Delsarte–Yudin bounds for 45 particles on the sphere S² with the double-Gaussian potential exp(−4r²) − 0.25 exp(−r²)

N = 45 classical particles lie on the unit sphere in ℝ³, and r is the chord between two. The energy E sums exp(−4r²) − 0.25 exp(−r²) over all 990 pairs, and E₀ is its minimum. Particles may coincide.

Bounds are rounded outwards (lower ones down, upper ones up). Gaps and the slack on the trial come from the printed bounds, and shares of the slack are rounded so that they add up.

Write exp(−4r²) − 0.25 exp(−r²) as f(t), with t = x·y = 1 − r²/2. The zonal polynomials of S² are P₁ = t, P₂ = (3t² − 1)/2, P₃ = (5t³ − 3t)/2, P₄ = (35t⁴ − 30t² + 3)/8, P₅ = (63t⁵ − 70t³ + 15t)/8, … By the addition theorem, each structure factor S_k = 1 + (2/45) Σ_pairs P_k(t) is a sum of squares. For h = Σ c_k P_k,
E = 1012.5 c₀ − 22.5 h(1) + Σ_pairs (f − h) + 22.5 Σ_(k≥1) c_k S_k,
so E₀ ≥ 1012.5 c₀ − 22.5 h(1) if h ≤ f and c₁, c₂, … ≥ 0. Numerically f = 0.00114 + 0.0652 P₁ + 0.150 P₂ + 0.177 P₃ + 0.148 P₄ + 0.0999 P₅ + 0.0577 P₆ + 0.0293 P₇ + 0.0133 P₈ + … No coefficient with 1 ≤ k ≤ 20 is below −10⁻⁵.

Linear programs find h, and interval arithmetic proves h ≤ f. The dual optimum (uncertified) gives a particle w partners at each contact point t, and its first negative S_k shows the least degree worth trying next.
degree | t (w) with w ≥ 0.01 | f(t) | lower bound | next S_k ≤ −0.002 (k ≤ 30) | seconds
1 | 0.538 (44) | −0.074 | −73.7 | S₂ = −1.9 | 0.04
2 | 0.564 (44) | −0.074 | −73.3 | S₃ = −16 | 0.05
3 | −0.459 (17.4), 0.623 (26.6) | −0.014, −0.069 | −46.4 | S₄ = −14 | 0.05
4 | −1 (4.8), −0.304 (22.3), 0.651 (16.9) | −0.005, −0.018, −0.063 | −33.8 | S₅ = −16 | 0.06
5 | −0.781 (12.1), −0.029 (19.4), 0.727 (12.4) | −0.007, −0.032, −0.032 | −24.74 | S₆ = −12 | 0.05
7 | −0.867 (7.5), −0.366 (14.1), 0.29 (14.2), 0.804 (8.2) | −0.006, −0.016, −0.057, 0.04 | −17.18 | S₈ = −9.1 | 0.08
9 | −0.912 (5), −0.568 (10.1), −0.06 (12.1), 0.455 (10.5), 0.835 (6.3) | −0.005, −0.011, −0.03, −0.071, 0.087 | −15.779 | S₁₀ = −5.4 | 0.06
12 | −0.951 (2.8), −0.741 (6.5), −0.383 (9.4), 0.063 (10.3), 0.504 (9.1), 0.841 (5.8) | −0.005, −0.008, −0.016, −0.038, −0.074, 0.098 | −15.6775 | S₁₄ = −4.2 | 0.08
30 | −1 (0.29), …, 0.071 (7.7), 0.424 (5), 0.557 (4.9), 0.843 (5.7) | −0.005, …, −0.038, −0.069, −0.074, 0.102 | −15.6721 | – | 0.2

The best of 300 descents has, numerically, the point group D3, 8 kinds of site and the Delaunay coordinations 5 (×12), 6 (×33), with t from −1 to 0.865. Its S_k start 0, 1×10⁻⁷, 2.5×10⁻⁵, 0.00012, 1.8×10⁻⁵, 0.00075, 0.0036, 0.010. Its verified energy gives −15.6721 ≤ E₀ ≤ −15.6474. Random positions average 1.13, so the correlation energy (the amount that the upper bound saves) is 16.78. Relative to the correlation energy, the gap is 346% at degree 1, 344% at 2, 183% at 3, 108% at 4, 54% at 5, 9.1% at 7, 0.78% at 9, 0.18% at 12 and 0.15% at 30.

A short certificate is exactly
h = 0.000243 + 0.06296 P₁ + 0.1471 P₂ + 0.1727 P₃ + 0.14328 P₄ + 0.09533 P₅ + 0.05315 P₆ + 0.02529 P₇ + 0.00971 P₈ + 0.00277 P₉,
with h ≤ f proved on 23 subintervals. It has h(1) = 0.712533 against f(1) = 0.75, so E₀ ≥ −15.786. Its slack on the trial is 0.139. From unrounded values, the S_k supply 6.4% of that, including S₉ (2.3%). The table shares out the rest, assigning the trial's pairs to the nearest local minimum of f − h.
t | P₁, P₂, P₃, P₄, P₅, P₆, P₇, P₈, P₉ | f | h | pairs | share of slack
−0.912 | −0.912, 0.748, −0.528, 0.283, −0.041, −0.167, 0.318, −0.397, 0.402 | −0.005460 | −0.005460 | 150 | 22.6%
−0.569 | −0.569, −0.014, 0.393, −0.381, 0.075, 0.238, −0.317, 0.129, 0.143 | −0.010839 | −0.010849 | 207 | 11.9%
−0.061 | −0.061, −0.494, 0.091, 0.361, −0.112, −0.288, 0.129, 0.238, −0.142 | −0.029742 | −0.029748 | 264 | 15.6%
0.456 | 0.456, −0.188, −0.447, −0.216, 0.181, 0.331, 0.125, −0.182, −0.268 | −0.071341 | −0.071351 | 234 | 25.1%
0.835 | 0.835, 0.546, 0.203, −0.113, −0.332, −0.414, −0.358, −0.198, 0.006 | 0.087404 | 0.087398 | 135 | 18.4%

The same h gives E₀ ≥ 0.0001215N² − 0.3562665N for every N.
N | lower | upper
43 | −15.095 | −14.972
44 | −15.441 | −15.310
45 | −15.786 | −15.6474
46 | −16.132 | −15.975
47 | −16.477 | −16.297